A donor in a parabolic well and a perpendicular magnetic field

The confinement has ω_z = 4, and B = 1 lies along z. In effective atomic units and without spin, H = ½(p + A)² + 8z² − 1/r, with A = (−½y, ½x, 0). Enclose E, the lowest level with L_z = m = −1 and odd parity under z → −z, in the 3D continuum.

Bounds, including intermediate ones, are rounded outwards (lower ones down, upper ones up). Gaps and percentages come from the printed numbers.

In this sector H = H₀ − 1/r with H₀ = ½p² + 0.125ρ² + 8z² − 0.5, where ρ² = x² + y². Its transverse frequency is 0.5. Its spectrum in the sector starts at E₀ = 2·0.5 + 1.5·4 − 0.5 = 6.5.

Dropping the harmonic terms leaves the Coulomb level n = 3, so E ≥ −1/18 − 0.5. By the diamagnetic inequality in the half-space z > 0, 0.09(p + A)² − 1/r ≥ −0.125/0.18. The rest of H is at least 5.8432, so E ≥ 5.1487. The tangent 0.125ρ² ≥ 0.4898 − 0.48/ρ² turns |m| = 1 into 0.2 and n into 2.2, so dropping the well in z, E ≥ −0.1136. Giving 0.06p² to the attraction puts its level n = 3 at −(1/18)/0.12. Then H₀ − 0.06p² starts at 7·√0.88 − 0.5 ≥ 6.0665. Together, E ≥ 5.6035. From above, the trial function r² e^(−λr) with nℓ = 3d has ⟨H⟩ = 0.5λ² − (1/3)λ − 0.5 + 49/λ², and λ = 3.2 gives E ≤ 8.3385.

To prove E ≥ ε, show that H − ε has no negative eigenvalue. For a share t of the kinetic energy, write H − ε = [t(p² + λ²)/2 − 1/r] + W. The bracket is diagonal in the Sturmians, which are Coulomb functions with the common exponent λ and ⟨1/r⟩ = 1. Its entries are tλn − 1, with n = radial nodes + ℓ + 1, so only the first few are negative. If W ≥ 0, then W ≥ WP(PWP)⁻¹PW for any projector P (Aronszajn), and with P on a few Sturmians that leaves a finite matrix. For one function φ, with w = ⟨s, Wφ⟩ on each Sturmian s, the determinant changes sign, so that one negative eigenvalue is lifted, if ⟨φ, Wφ⟩ + Σw²/(tλn − 1) < 0. Sturmians left out of a table have w = 0.

Take t = 0.08, λ = 3.5 and ε = 5.72. Then H₀ − 0.04p² starts at 7·√0.92 − 0.5 ≥ 6.2141. That is at least ε + tλ²/2 = 6.21, so W ≥ 0. For the single Sturmian φ with nℓ = 3d,
  Wφ = [9.66/r − 12.345 + 0.125ρ² + 8z²]φ.
The table has each operator's element between s and φ at λ = 1. By scaling, w is their sum with the weights −12.345/3.5 ≈ −3.52714, 0.125/3.5³ ≈ 0.00291545 and 8/3.5³ ≈ 0.186589, plus 9.66 for s = φ.
s (nℓ) | overlap | ρ² | z² | w | tλn − 1 | w²/(tλn − 1)
3d | 3 | 24 | 18 | 2.507 | −0.16 | −39.28
4d | −√6/2 | −12√6 | −9√6 | 0.1207 | 0.12 | 0.1214
5d | 0 | 24√21/7 | 18√21/7 | 2.245 | 0.4 | 12.60
5g | 0 | −30√14/7 | 30√14/7 | 2.945 | 0.4 | 21.68
6d | 0 | −6√14/7 | −9√14/14 | −0.4582 | 0.68 | 0.3087
6g | 0 | 6√35/7 | −6√35/7 | −0.9314 | 0.68 | 1.276
The last column and ⟨φ, Wφ⟩ = 2.507 add up to −0.79 < 0. That lifts the bracket's only negative entry, so E ≥ 5.72.

Now P takes all Sturmians with n ≤ N. The upper bound is Rayleigh–Ritz's in the same shells, with its own λ, and both are checked in interval arithmetic.
N | functions | λ | t | lower | upper | gap/binding | seconds, given λ
3 | 1 | 3.5 | 0.08 | 5.72 | 8.5 | 4.6 | 0.01
4 | 2 | 2.9 | 0.095 | 5.75 | 8.0 | 3.7 | 0.009
5 | 4 | 4 | 0.06 | 5.806 | 6.75 | 1.6 | 0.01
7 | 9 | 4 | 0.0563 | 5.845 | 6.23 | 0.64 | 0.01
9 | 16 | 5 | 0.039 | 5.874 | 6.04 | 0.27 | 0.01
12 | 30 | 5 | 0.0381 | 5.8889 | 5.945 | 0.093 | 0.02
16 | 56 | 5 | 0.03777 | 5.89440 | 5.9012 | 0.011 | 0.03
22 | 110 | 6 | 0.0281 | 5.895007 | 5.89526 | 4.2e-4 | 0.07
30 | 210 | 8 | 0.01703 | 5.895055 | 5.8950763 | 3.5e-5 | 0.3
42 | 420 | 10 | 0.0113 | 5.895075179 | 5.895075231 | 8.6e-8 | 0.8
The binding energy obeys 0.604924769 ≤ E₀ − E ≤ 0.604924821, and relative gaps use its lower end. The earlier lower bounds fall short of the best upper one by 1070% (free atom), 123% (diamagnetic inequality), 993% (tangent), 48% (shared kinetic energy) and 29% (one-function projection). For a host like GaN (mass 0.22, permittivity 9.5) the energy unit is 66.3 meV, so this level lies about 40.1 meV below E₀ at 126 T.

Keeping only the lowest angular momenta, at N = 30 and the same λ, with t searched afresh:
max ℓ | its weight in ψ at N = 42 (uncertified) | lower | upper
2 | 0.5198 | 5.57 | 7.8
4 | 0.3048 | 5.78 | 6.61
6 | 0.1192 | 5.849 | 6.19
8 | 0.0395 | 5.876 | 6.02
10 | 0.0120 | 5.8877 | 5.943

The best Ritz function's moments (uncertified), with the first trial's in brackets, are ⟨1/r⟩ ≈ 0.645 (1.07), ⟨ρ²⟩ ≈ 3.10 (0.781) and ⟨z²⟩ ≈ 0.371 (0.586).

Varying B:
B | E₀ | binding at least | at most
0.35 | 6.175 | 0.41184 | 0.41189
0.7 | 6.35 | 0.52990 | 0.52991
1 | 6.5 | 0.60492 | 0.60493
1.4 | 6.7 | 0.68484 | 0.68492

The sector's lowest level of H + gρ² is concave in g, and its slope is the mean ⟨ρ²⟩. So the chords between lower bounds at ±g and E ≤ 5.895075231 enclose that mean.
g | lower at g | lower at −g | mean ≥ | ≤
0.04 | 6.012084194 | 5.761494570 | 2.92 | 3.34
0.004 | 5.907405929 | 5.882583075 | 3.082 | 3.124
0.0004 | 5.896315402 | 5.893833342 | 3.1004 | 3.1048
The magnetic moment is −dE/dB = 0.5 − 0.25⟨ρ²⟩, so it lies between −0.2762 and −0.2751.